A Delsarte–Yudin test of orthogonal simplices with 3 and 6 vertices as a ground state of 1/r on S⁶

N = 9 classical particles lie on the unit sphere in ℝ⁷, and r is the chord between two. The energy E sums 1/r over all 36 pairs, and E₀ is its minimum. The candidate is the vertices of regular simplices of 3 and 6 points, centred at 0 in mutually orthogonal subspaces.

Bounds are rounded outwards (lower ones down, upper ones up). Unlike other decimals, differences from a bound (also as percentages) use its printed value.

The simplices contain 3 pairs with inner product −1/2 and 15 pairs with inner product −1/5, and the other 18 pairs are orthogonal.

With t = x·y = 1 − r²/2, a pair has f(t) = 1/(2 − 2t)^(1/2). The zonal polynomials of S⁶ are P₁ = t, P₂ = (7t² − 1)/6, P₃ = (3t³ − t)/2, P₄ = (33t⁴ − 18t² + 1)/16, P₅ = (143t⁵ − 110t³ + 15t)/48, … Decimals are calculated from unrounded values, and then rounded.
t | partners n (mean) | f | P₂ | P₃ | P₄ | P₅
−1/2 | 2/3 | 0.5773503 | 1/8 | 1/16 | −23/256 | 19/512
−1/5 | 10/3 | 0.6454972 | −3/25 | 11/125 | 13/625 | −141/3125
0 | 4 | 0.7071068 | −1/6 | 0 | 1/16 | 0
So E/N = ½ Σ n f = 2.682492. The candidate's structure factors S_k = 1 + Σ n P_k are S₁ = 0, S₂ = 1/60, S₃ = 267/200, S₄ = 20151/16000, S₅ = 419683/480000, so it's a 1-design. Any configuration's S_k are sums of squares, and for h = Σ c_k P_k,
2E/N = 9c₀ − h(1) + Σ n (f − h) + Σ_(k≥1) c_k S_k.
A bound needs h ≤ f and c₁, c₂, … ≥ 0.

Interpolating f at its own −1/2, −1/2, −1/5, −1/5, 0, 0 gives Newton coefficients 0.5773503, 0.1924501, 0.1156881, 0.0788248, 0.06682042, 0.05891905, and h = 0.7520213 + 0.4334897 P₁ + 0.2966339 P₂ + 0.1722333 P₃ + 0.07239132 P₄ + 0.01977702 P₅. It proves E₀/N ≥ 2.5108, and misses the candidate by (c₂S₂ + c₃S₃ + c₄S₄ + c₅S₅)/2 ≈ 0.172.

In an ideal 2-design, the 8 partners would have Σt = −1, Σt² = 2/7. Radau quadrature puts them at −1 and the root of 49t + 5, with weights 0.2, 7.8. The divided differences of f at −1, −5/49, −5/49 are
order 0: 0.5, 0.6735753, 0.6735753
order 1: 0.1932998, 0.3056036
order 2: 0.1250656
Newton's products expand as
t + 1 = 1 + P₁
(t + 1)(t + 5/49) = 12/49 + (54/49) P₁ + (6/7) P₂
So h = 0.7239281 + 0.3311272 P₁ + 0.1071991 P₂. The slack f − h = (t + 1)(t + 5/49)² f⁽³⁾(ξ)/6 is nonnegative, like every derivative of f. Hence E₀/N ≥ (9c₀ − h(1))/2 ≈ (9 × 0.7239281 − 1.162254)/2, and
2.67654 ≤ E₀/N ≤ 2.68250.

These bounds differ by 0.00596, which is 1.6% of the 0.365 saved over random positions. Of the slack, 31.3% comes from t = −1/2, 18.5% from t = −1/5, 35.2% from t = 0 and 15.0% from S₂. The candidate is not a ground state: numerical descent reaches a verified E/N ≤ 2.68233, which is below the candidate's E/N by 0.00016, or 2.7% of the gap. So 2.67654 ≤ E₀/N ≤ 2.68233.

Lower degrees give 2.666 (degree 1, contacts at −0.125).